Three charges, L = 1 with even parity: finding a lower bound with a short, complete proof

Particles 1 and 2 move with masses 1 and 2 and charges −1 and −1, around a fixed particle 3 of charge 1.5. The distances of 1 and 2 from 3 are a and b, and from each other u. Throughout, ∇² stands for Σ∇ᵢ²/mᵢ and ∇f·∇g for Σ∇ᵢf·∇ᵢg/mᵢ, summed over the moving particles. E is the lowest level with orbital angular momentum 1 and even parity. In units with ħ = 1, in which the Coulomb energy of unit charges at unit distance is 1,
  H = −∇²/2 + V, with V = −3/(2a) − 3/(2b) + 1/u.
A large variational calculation gives a computed E, which guides the searches but is not used in the proofs. The task is to prove a lower bound without a basis set, and to find an upper bound.

The configurations are |a − b| ≤ u ≤ a + b. The cosines of the triangle's angles at 1, 2 and 3 are c₁ = (a² + u² − b²)/(2au), c₂ = (b² + u² − a²)/(2bu) and c = (a² + b² − u²)/(2ab). The Cartesian coordinates x₁, y₁, x₂, y₂ are measured from 3. The lowest state with angular momentum 0 about the z axis is unique and has no nodes beyond those that its symmetry forces, so it is χ times a function of a, b and u, where χ = x₁y₂ − y₁x₂. As ∇²χ = 0, ∇²(χf) = χΔf, where Δf = ∇²f + 2∇χ·∇f/χ. Then
  |∇a|² = 1, |∇b|² = 1/2, |∇u|² = 3/2, ∇a·∇b = 0, ∇a·∇u = c₁, ∇b·∇u = c₂/2, Δa = 4/a, Δb = 2/b, Δu = 6/u.

The local energy of φ = χ exp(−S) is
  W = Hφ/φ = V + ΔS/2 − |∇S|²/2.
For any state ψ of this form, integration by parts gives ⟨ψ|H − W|ψ⟩ = ∫|∇ψ − ψ∇φ/φ|²/2 ≥ 0, so E ≥ inf W (Barta's inequality). Here S must be finite inside the region. It may have cusps, but no kink across a surface, which would add a delta function to W. To be checked by hand, the proof must be short, so allow at most 50 terms in the numerator of W minus a constant, as one fraction in a, b and u. Limits are for ε → 0⁺. Proved bounds are rounded outwards.

A beam search adds simple terms to S one at a time, within that limit, with constants sized from the variational calculation. At each step it keeps up to three forms of S, judged by their gap to the computed E and the length of the numerator, and in all it tries about 110. The steps below retrace the start of the winning form, and show in hindsight that all but the last fall short of the final bound. Each new term is compared with others that are picked afterwards, from those that do clearly worse, or from the best few of those that are too long for the search.

Start with S = αa + βb, for which
  W = (4α − 3)/(2a) + (2β − 3)/(2b) + 1/u − α²/2 − β²/4.
A search over simple configurations finds a few that bound inf W from above.
  At a = 2 + ε, b = ε, u = 2 (particle 2 at 3, in line on the same side of 3), εW tends to C₁ = β − 3/2, which must not be negative.
  At a = 2, b = 1/ε, u = 1/ε + 2 (particle 2 far away, in line on opposite sides of 3), W tends to W₁ = −α²/2 − β²/4 + α − 3/4.
So inf W ≤ W₁ + 2C₁/3 = −α²/2 − β²/4 + α + 2β/3 − 7/4 = −29/36 − (α − 1)²/2 − (3β − 4)²/36. Whatever the coefficients, that is at most −0.8.

Some candidates for a term γf, with all the coefficients optimized (computed):
  f | terms in the numerator | best γ | inf W
  ab/(a + b) | 16 | 0.23 | −0.715
  u | 10 | no gain (meaning under about 1% of what is left to gain)
  au/(10 + a + u)² | 105 | no gain
  a²/(10 + a + b + u) | 92 | no gain
Another candidate within the limit, ab/(a + b + u), does better at this step. But the winning form has f = ab/(a + b), for which Δf = 2a/(b(a + b)) + 4b/(a(a + b)) − 3a/(a + b)² − 6b/(a + b)² + 3ab/(a + b)³, so that S = αa + βb + γab/(a + b).
The winning form has one more term, ln(5 + a + b), which raises inf W to about −0.655 (computed). But no short proof is found beyond this step, so stop here.
This step's optimum has α ≈ 0.552, β ≈ 1.27 and γ ≈ 0.231. To leave room to round the coefficients, aim for E ≥ −0.73.

Round the coefficients to fractions one at a time, optimizing the rest again. Repeat with larger denominators, and keep the shortest proof found. With S = 17a/30 + 19b/15 + 7ab/(30(a + b)),
  ∂S/∂a = 17/30 + 7b/(30(a + b)) − 7ab/(30(a + b)²) = (17a² + 34ab + 24b²)/(30(a + b)²)
  ∂S/∂b = 19/15 + 7a/(30(a + b)) − 7ab/(30(a + b)²) = (45a² + 76ab + 38b²)/(30(a + b)²)
  ∂S/∂u = 0
  ΔS = 34/(15a) + 38/(15b) + 7a/(15b(a + b)) + 14b/(15a(a + b)) − 7a/(10(a + b)²) − 7b/(5(a + b)²) + 7ab/(10(a + b)³)
Multiply W + 0.73 by D = 3600abu(a + b)⁴, which is positive, one part at a time:
  D(V + 0.73) = 3600a⁵b − 5400a⁵u + 14400a⁴b² − 27000a⁴bu + 21600a³b³ − 54000a³b²u + 14400a²b⁴ − 54000a²b³u + 3600ab⁵ − 27000ab⁴u − 5400b⁵u + 2628a⁵bu + 10512a⁴b²u + 15768a³b³u + 10512a²b⁴u + 2628ab⁵u
  DΔS/2 = 5400a⁵u + 23580a⁴bu + 44100a³b²u + 43560a²b³u + 23400ab⁴u + 5760b⁵u
  D|∇S|²/2 = 2abu(17a² + 34ab + 24b²)² + abu(45a² + 76ab + 38b²)²
    = 2603a⁵bu + 9152a⁴b²u + 13140a³b³u + 9040a²b⁴u + 2596ab⁵u
  N = D(W + 0.73) = 3600a⁵b + 14400a⁴b² − 3420a⁴bu + 21600a³b³ − 9900a³b²u + 14400a²b⁴ − 10440a²b³u + 3600ab⁵ − 3600ab⁴u + 360b⁵u + 25a⁵bu + 1360a⁴b²u + 2628a³b³u + 1472a²b⁴u + 32ab⁵u
Take out factors that can't be negative in any configuration:
  N = 180ab(19a³ + 55a²b + 58ab² + 20b³)(a + b − u) + 180a⁵b + 1080a⁴b² + 1260a³b³ + 360a²b⁴ + 360b⁵u + 25a⁵bu + 1360a⁴b²u + 2628a³b³u + 1472a²b⁴u + 32ab⁵u
In the final forms, every term is a product of squares and of factors that are nonnegative in the allowed ranges, so W ≥ −0.73 everywhere, and E ≥ −0.73.

For an upper bound, try ψ = χP exp(−S), with S = αa + βb + γu and P a polynomial. With the parameters optimized (computed), a constant polynomial gives −0.599. Add up to three more terms, one at a time, for as long as each closes at least 5% of the gap to the computed E and leaves the working short.
For the first of them, eight candidates are tried. The best, and a few of those that do clearly worse, would give:
  u: −0.5988
  (a − b)²: −0.5993
  bu: −0.5988
  b: −0.5988
Keep (a − b)².
The other seven are tried for the next term, and are listed in the same way:
  bu: −0.59942
  ab: −0.59933
  au: −0.59935
  u: −0.59944
Keep u.
The other six are tried for the next term, and are listed in the same way:
  bu: −0.5995
  a: −0.5997
  u²: −0.5996
Keep a.

Take S = 7a/18 + 25b/18 + u/24 and P = 52 + (a − b)² + 9u − 8a. By the variational principle E ≤ ⟨WP² + |∇P|²/2⟩/⟨P²⟩, where ⟨X⟩ is the mean of X with weight |χ|² exp(−2S). Here
  W = V + ΔS/2 − |∇S|²/2 = −13/(18a) − 1/(9b) + 9/(8u) − (3865 + 112c₁ + 200c₂)/6912
  P² = 2704 − 832a + 936u + 168a² − 208ab − 144au + 104b² + 81u² − 16a³ + 32a²b + 18a²u − 16ab² − 36abu + 18b²u + a⁴ − 4a³b + 6a²b² − 4ab³ + b⁴
  |∇P|²/2 = 371/4 − 16a + 16b − 72c₁ + 3a² − 6ab + 18ac₁ − 9ac₂ + 3b² − 18bc₁ + 9bc₂
Put a = q + v, b = q + w and u = v + w. The volume element times |χ|² is proportional to qvw(q + v)(q + v + w)(q + w)(v + w), with q from 0 to ∞, v from 0 to ∞ and w from 0 to ∞. Every integrand is then a polynomial times an exponential, and ∫qⁿ exp(−kq) = n!/kⁿ⁺¹.
With the exact means, ⟨P²⟩ ≈ 8064 and ⟨WP² + |∇P|²/2⟩ ≈ −4836, which proves E ≤ −0.599.

Together, −0.73 ≤ E ≤ −0.599, a window of 0.131. The continuum for this symmetry starts at −0.5625 (the symmetry rules out s orbitals), so the state is bound.